Casimir inequalities for a spin-2 Heisenberg strip with one site, two triangles and two squares per cell

Each site n ∈ ℤ has a spin Sₙ of length 2 (ħ = 1), and

H = Σₙ [8 Sₙ·Sₙ₊₁ + Sₙ·Sₙ₊₂ + 4 Sₙ·Sₙ₊₄].

Bound the ground-state energy per site, e, in exact rationals by adding angular momenta.

Bounds and percentage ranges are rounded outwards (lower ends down, upper ends up), but a fraction's decimal after ≈ is rounded to the nearest. The gap and percentages come from the printed bounds.

Averaged over n, let x = ⟨Sₙ·Sₙ₊₁⟩, y = ⟨Sₙ·Sₙ₊₂⟩ and z = ⟨Sₙ·Sₙ₊₄⟩, so that e = 8x + y + 4z. A block here is two groups of spins, with one coupling inside each and one between them. The pairs in a group of total length A add up to [A(A + 1) − Σs(s + 1)]/2, and groups of lengths A ≥ B have a scalar product in [−B(A + 1), AB]. A block's lowest level is a linear inequality on the means, and a linear program combines these.

Single bonds give x ≥ −6, y ≥ −6 and z ≥ −6, so e ≥ −48 − 6 − 24 = −78.

Blocks of three spins:
- With S₁ + S₃ of length 0, 1, 2, 3 or 4, 2 S₂·(S₁ + S₃) + S₁·S₃ is at least −6, −11, −15, −16 or −16, so 4x + y ≥ −16 (the last optimum had −30).
- With S₁ + S₅ of length 0, 1, 2, 3 or 4, −S₃·(S₁ + S₅) + S₁·S₅ is at least −6, −7, −7, −6 or −4, so −2y + z ≥ −7.
- S₅·(S₁ + S₉) ≥ −2×(4 + 1), so z ≥ −5 (was −6).
Then e = 2(4x + y) + (1/2)(−2y + z) + (7/2)z ≥ −32 − 7/2 − 35/2 = −53. An optimal point is x = −17/4, y = 1, z = −5.

Blocks of four spins:
- S₅·(S₁ + S₄ + S₉) ≥ −2×(6 + 1), so x + 2z ≥ −14 (was −57/4).
Then e = (23/15)(4x + y) + (28/15)(x + 2z) + (4/15)(−2y + z) ≥ −368/15 − 392/15 − 28/15 = −788/15 ≈ −52.5333. An optimal point is x = −64/15, y = 16/15, z = −73/15.

Blocks of five spins:
- S₅·(S₁ + S₄ + S₆ + S₉) ≥ −2×(8 + 1), so x + z ≥ −9 (was −137/15).
Then e = (4x + y) + 4(x + z) ≥ −16 − 36 = −52. An optimal point is x = −29/7, y = 4/7, z = −34/7. Such blocks of six gain nothing in x, y and z alone.

Bring in the uncoupled p = ⟨Sₙ·Sₙ₊₃⟩ and q = ⟨Sₙ·Sₙ₊₅⟩, which must cancel in the end:
- With S₁ + S₃ + S₆ of length 0, 1, 2, 3, 4, 5 or 6, 3 S₂·(S₁ + S₃ + S₆) + S₁·S₃ + S₁·S₆ + S₃·S₆ is at least −9, −17, −24, −27, −29, −30 or −30, so 6x + y + 3z + p + q ≥ −30.
- With S₁ + S₂ of length 0, 1, 2, 3 or 4, −S₄·(S₁ + S₂) + S₁·S₂ is at least −6, −7, −7, −6 or −4, so x − y − p ≥ −7.
- With S₁ + S₃ of length 0, 1, 2, 3 or 4, −2 S₆·(S₁ + S₃) + S₁·S₃ is at least −6, −9, −11, −12 or −12, so y − 2p − 2q ≥ −12.
- S₁·S₆ ≤ 2×2, so q ≤ 4.
Then e = (26/21)(6x + y + 3z + p + q) + (4/7)(x − y − p) + (1/3)(y − 2p − 2q) + (2/7)z − (4/7)q ≥ −260/7 − 4 − 4 − 10/7 − 16/7 = −342/7 ≈ −48.8571. An optimal point is x = −26/7, y = 6/7, z = −5, p = 17/7, q = 4.

Bring in the uncoupled r = ⟨Sₙ·Sₙ₊₈⟩, which must cancel in the end:
- With S₁ + S₄ + S₆ + S₉ of length 0, 1, 2, 3, 4, 5, 6, 7 or 8, 4 S₅·(S₁ + S₄ + S₆ + S₉) + S₁·S₄ + S₁·S₆ + S₁·S₉ + S₄·S₆ + S₄·S₉ + S₆·S₉ is at least −12, −23, −33, −38, −42, −45, −47, −48 or −48, so 8x + y + 8z + 2p + 2q + r ≥ −48.
- Of the 25 choices of length for S₁ + S₄ and S₂ + S₃, 4 (S₁ + S₄)·(S₂ + S₃) + S₁·S₄ + 10 S₂·S₃ is least at (0, 0), (3, 1), (4, 1) and (4, 2), the first giving 0 − 6 − 60 = −66, so 18x + 8y + p ≥ −66.
- Of the 25 choices of length for S₁ + S₆ and S₃ + S₄, −5 (S₁ + S₆)·(S₃ + S₄) + S₁·S₆ + 10 S₃·S₄ is least at (0, 0), (4, 1) and (4, 2), the first giving 0 − 6 − 60 = −66, so 10x − 10y − 10p + q ≥ −66.
- Of the 25 choices of length for S₁ + S₉ and S₄ + S₆, −5 (S₁ + S₉)·(S₄ + S₆) + 3 S₁·S₉ + 5 S₄·S₆ is least at (0, 0), (4, 3) and (4, 4), the first giving 0 − 18 − 30 = −48, so 5y − 10p − 10q + 3r ≥ −48.
- With S₁ + S₄ of length 0, 1, 2, 3 or 4, −2 S₉·(S₁ + S₄) + S₁·S₄ is at least −6, −9, −11, −12 or −12, so p − 2q − 2r ≥ −12.
Then e = (1/2)(8x + y + 8z + 2p + 2q + r) + (22/79)(x − y − p) + (13/79)(18x + 8y + p) + (6/79)(10x − 10y − 10p + q) + (7/158)(5y − 10p − 10q + 3r) + (25/79)(p − 2q − 2r) ≥ −24 − 154/79 − 858/79 − 396/79 − 168/79 − 300/79 = −3772/79 ≈ −47.7468. An optimal point is x = −326/79, y = 61/79, z = −1225/316, p = 166/79, q = 4, r = 241/79.

All two-group blocks of up to six among nine consecutive spins, with 8 unknowns, give e ≥ −47.6963 from 8 inequalities, a separate certificate that is not printed. The uncoupled p, q and r were picked with hindsight, by trying subsets of the means in this program's certificate.

From above, take products of blocks in which two groups at full length are coupled to their least total spin. The projection theorem gives the moments, and a bond between blocks has their product. Periods of 1, 2, 3, 4 and 6 sites were searched.
- Single spins, repeated every three sites: point S₁, S₃ up and S₂ down. Then x = (−2×4 + 4)/3 = −4/3, y = (4 − 2×4)/3 = −4/3 and z = (−2×4 + 4)/3 = −4/3, so e ≤ −52/3 ≈ −17.3333.
- Pairs, repeated every two sites: couple S₁ with S₂ to a singlet, so that ⟨S₁·S₂⟩ = −6. Then x = (−6 + 0)/2 = −3, y = 0 and z = 0, so e ≤ −24.
- Up to four spins, repeated every four sites: couple S₁ + S₃ (spin 4) with S₂ + S₄ (spin 4) to a singlet, so that, for example, ⟨S₁·S₂⟩ = −5. Then x = (−3×5 + 0)/4 = −15/4, y = (2×4 + 2×0)/4 = 2 and z = 0, so e ≤ −28.

Numerically, weighted clusters of 6 spins certify e ≥ −47.384 (0.6 s), and a matrix-product state of bond dimension 32 certifies e ≤ −43.080 (2 s). The gap between the rational bounds −47.6963 (from all two-group blocks) and −28 is 19.7, about 46% of |e| ≈ 43.080. By the numerical bounds, the rational lower bound's own error is 1 to 24% of that gap.

The matrix-product state has x = −3.3846, y = 0.0947, z = −4.0247, p = 2.6037, q = 2.6742 and r = 3.3560 (uncertified). Its excess over −3772/79, which includes its own error, is the sum of each inequality's slack times its multiplier:

inequality | slack | multiplier | product
8x + y + 8z + 2p + 2q + r ≥ −48 | 2.7321 | 1/2 | 1.3661
x − y − p ≥ −7 | 0.9170 | 22/79 | 0.2554
18x + 8y + p ≥ −66 | 8.4385 | 13/79 | 1.3886
10x − 10y − 10p + q ≥ −66 | 7.8442 | 6/79 | 0.5958
5y − 10p − 10q + 3r ≥ −48 | 5.7625 | 7/158 | 0.2553
p − 2q − 2r ≥ −12 | 2.5433 | 25/79 | 0.8048

These products, from the rounded means, add up to 4.6660.

With coupling J on the z bonds, e = 8x + y + Jz. Keep to coupled pairs. Other blocks then matter too:
- S₁·S₃ ≤ 2×2, so y ≤ 4.
- With S₁ + S₅ of length 0, 1, 2, 3 or 4, −2 S₃·(S₁ + S₅) + S₁·S₅ is at least −6, −9, −11, −12 or −12, so −4y + z ≥ −12.
- With S₁ + S₅ of length 0, 1, 2, 3 or 4, −3 S₃·(S₁ + S₅) + 2 S₁·S₅ is at least −12, −16, −18, −18 or −16, so −3y + z ≥ −9.
- With S₂ + S₃ of length 0, 1, 2, 3 or 4, 2 (S₁ + S₄)·(S₂ + S₃) + 5 S₂·S₃ is at least −30, −35, −35, −30 or −20, so 9x + 4y ≥ −35.

J | optimal x, y, z | e ≥
0 to 1/4 | −5, 4, 4 | −36 + 4J
1/4 to 1/3 | −19/4, 3, 0 | −35
1/3 to 1/2 | −9/2, 2, −3 | −34 − 3J
1/2 to 4 | −30/7, 8/7, −33/7 | −232/7 − (33/7)J
4 to 23/4 | −29/7, 4/7, −34/7 | −228/7 − (34/7)J
23/4 to 32 | −4, 1/4, −5 | −127/4 − 5J